A moment bootstrap for the Hubbard model on a two-dimensional net with four-rings, hexagons and five sites per cell at n = 1

Spin-½ electrons move on an infinite two-dimensional lattice with sites A, B, C, D and E in each cell. Each cell's bonds, with the far end's cell offset in brackets, are of three types:
  α: A–C, B–C
  β: A–E, B–E
  γ: D–E, E–D(1,0), E–D(1,1)
Coordination numbers are 2 for A, B and C, 3 for D, and 5 for E.

  H = −Σ_bonds t T_ij + Σ_sites (U/2) q_i²,

with T_ij = Σ_σ (c†_iσ c_jσ + h.c.) and q_i = n_i − 1. Here t = 1 and U = 5. There is n = 1 electron per site, and e is the ground-state energy per site. Which families of operators raise the lower bound on e most?

Bounds on e are rounded outwards (lower ones down, upper ones up). Gaps and percentages come from the rounded bounds.

For any operators O_a, the matrix ⟨O_a† O_b⟩ is positive semidefinite. The expectation values (moments) of a ground state averaged over the symmetries of H, particle–hole included, obey this. So the least energy of all symmetric moments that do, and that have the given density, is a lower bound, which a sum of squares certifies. Sites are named by position, so B10 is site B of cell (1,0). The equations of motion
  [c↑(A00), H] = 5(n↓(A00) − ½) c↑(A00) − [c↑(C00) + c↑(E00)],
  [c↑(C00), H] = −[c↑(A00) + c↑(B00)] + 5(n↓(C00) − ½) c↑(C00),
  [c↑(D11), H] = −[c↑(E00) + c↑(E01) + c↑(E11)] + 5(n↓(D11) − ½) c↑(D11)
suggest which O to try.

Positive density matrices on single bonds, kept throughout, give e ≥ −1.8164. At that optimum the amplitudes g = ⟨c†_i↑ c_j↑⟩ around site E have Σg² = 5 × 0.4566² ≈ 1.042, above Pauli's limit ⟨n↑⟩(1 − ⟨n↑⟩) = 0.500 × 0.500 ≈ 0.250. Operators are taken from windows: those of radius 0 to 2, counted in bonds, around the sites A00 B00 C00 D00 E00 D10 hold 6, 11 and 28 sites. Taking as O every c_i and c†_i in the largest window gives −1.1347. That optimum has Σg² = 2 × 0.2147² + 3 × 0.2177² ≈ 0.234. The site is empty, spin up, spin down or doubly occupied with probabilities 0.02495, 0.47505, 0.47505 and 0.02495, for which Cauchy–Schwarz allows 0.47505(√0.02495 + √0.02495)² ≈ 0.047, so no state has these moments. Adding b_iσ = (2n_i,−σ − 1)c_iσ gives −0.7215. With windows of radius 0, 1 and 2 this bound is −0.9185, −0.7339 and −0.7215.

Upper bounds come from trial states. Uncorrelated sites, filled at random so as to minimize just the on-site terms, have energy 0. A Hartree–Fock state (local spins up to 0.44, a net spin of 0.10 per site) gives e ≤ −0.5038. Separate strips holding 13/14 of the bonds, in matrix-product states of bond dimension 120, give e ≤ −0.5426. A gap is the distance from a lower bound to −0.5426, relative to the energy 0.5426 gained over the uncorrelated sites.

Each round now tries every remaining family and keeps the best. One-site operators fill the window of radius 2, and the others that of radius 1, which has 11 bonds. Here a pair i, j is a bond; a triple i, j, k is any three connected sites; l is two bonds from i; S is the spin. Adjoints and all spin components are included. The 4-site ρ is the density matrix of the sites A00 C00 D00 E00. A ground state also has ⟨[H, O]⟩ = 0, which is tried for number-conserving O of low degree whose equation needs no new moments. Trials above a size limit were skipped. Each entry is the rise of the rounded lower bound, in percent of the distance 0.1789 from −0.7215 to the upper bound, and 0 stands for anything under 0.05.
family | new moments at first | round 1 | round 2 | round 3 | round 4 | round 5
{n_i, n_i², S_i, c†_i c_j} | 202 | 0 | 0 | 1.3 | not tried | not tried
{c_i c_i, c_i c_j} | 66 | 0 | 0 | 0.6 | 0.1 | 0.2
q_i c_j | 109 | 9.2 | 0.9 | 3.6 | not tried | not tried
S_i c_j | 125 | 46.3 | kept | kept | kept | kept
c†_i c_j c_j | 107 | 2.2 | 0.6 | 1.2 | not tried | not tried
S_i S_j | 37 | 0 | 0 | 0 | 0 | 0
S_i b_j | 125 | 18.4 | 9.0 | 4.8 | kept | kept
c†_i c_j c_k | 752 | 8.8 | 9.1 | kept | kept | kept
q_i q_j c_k | 511 | 0 | 0 | not tried | not tried | not tried
c†_i c_l | 130 | 0 | 0 | 0 | 0 | 0
q_i c_l | 189 | 4.4 | 0.7 | 1.3 | not tried | not tried
S_i S_l | 91 | 0 | 0 | 0 | 0 | 0
4-site ρ | 456 | 8.5 | 2.8 | 1.7 | not tried | not tried
⟨[H, O]⟩ = 0 | 0 | 0 | 1.1 | 1.1 | 1.0 | kept
Once c†_i c_j c_k is in, the gain from q_i c_j grows from 0.9% to 3.6%. Once c†_i c_j c_k is in, the gain from {n_i, n_i², S_i, c†_i c_j} grows from 0% to 1.3%. Most of what q_i c_j offered in round 1 is also supplied by S_i c_j.

In the ladder each row adds to those above it. The last columns are some uncertified means at one optimum. Sums and limits use their unrounded values.
added | moments | largest matrix | seconds for this solve alone | lower bound | gap | T_ij on α | T_ij on β | T_ij on γ | S_i·S_j on β | S_i·S_j on γ | Σg² | its Cauchy–Schwarz limit
bonds only | 22 | 4 | <0.1 | −1.8164 | 235% | 1.826 | 1.826 | 1.826 | −0.528 | −0.528 | 1.042 | 0.208
c_i | 35 | 28 | <0.1 | −1.1347 | 109% | 1.114 | 0.859 | 0.871 | −0.686 | −0.713 | 0.234 | 0.047
b_i | 84 | 56 | <0.1 | −0.7215 | 33% | 0.924 | 0.654 | 0.759 | −0.406 | −0.399 | 0.162 | 0.175
S_i c_j | 209 | 78 | <0.1 | −0.6387 | 18% | 0.875 | 0.590 | 0.774 | −0.195 | −0.243 | 0.156 | 0.186
c†_i c_j c_k | 1126 | 192 | 4 | −0.6224 | 15% | 0.853 | 0.571 | 0.774 | −0.183 | −0.228 | 0.153 | 0.184
S_i b_j | 1511 | 214 | 6 | −0.6139 | 13% | 0.850 | 0.565 | 0.780 | −0.181 | −0.226 | 0.154 | 0.189
⟨[H, O]⟩ = 0 | 1511 | 214 | 8 | −0.6122 | 13% | 0.853 | 0.543 | 0.784 | −0.183 | −0.229 | 0.152 | 0.191
{c_i c_i, c_i c_j} | 1542 | 214 | 8 | −0.6119 | 13% | 0.851 | 0.544 | 0.785 | −0.183 | −0.229 | 0.153 | 0.191
A spin with five neighbours has Σ_j S_i·S_j ≥ −1.75. In the row 'b_i', site E holds a spin with probability 0.774, which allows −1.355, yet the sum is −2.008. The later rows respect this to 0.01 at that site.

From the bound −0.6119 after round 5, leaving out c_i costs 0.0665; S_i c_j costs 0.0489; b_i costs 0.0338; c†_i c_j c_k costs 0.0092; S_i b_j costs 0.0072; ⟨[H, O]⟩ = 0 costs 0.0018; {c_i c_i, c_i c_j} costs 0.0003.

The gap 0.0693 of the best bound splits among the terms of H by the difference of their uncertified means:
term | coefficient per site | mean in the bound | in the best trial state | part of the gap
q_i² on A and B | 1 | 0.1163 | 0.1175 | 0.001
q_i² on C | 0.5 | 0.1454 | 0.1389 | −0.003
q_i² on D | 0.5 | 0.1989 | 0.1645 | −0.017
q_i² on E | 0.5 | 0.2581 | 0.2277 | −0.015
T_ij on α bonds | −0.4 | 0.8512 | 0.8239 | 0.011
T_ij on β bonds | −0.4 | 0.5442 | 0.5784 | −0.014
T_ij on γ bonds | −0.6 | 0.7854 | 0.6080 | 0.106

Result: −0.6119 ≤ e ≤ −0.5426, a gap of 13%. The best mean-field energy found, −0.5038, is too high by 0.0388 to 0.1081.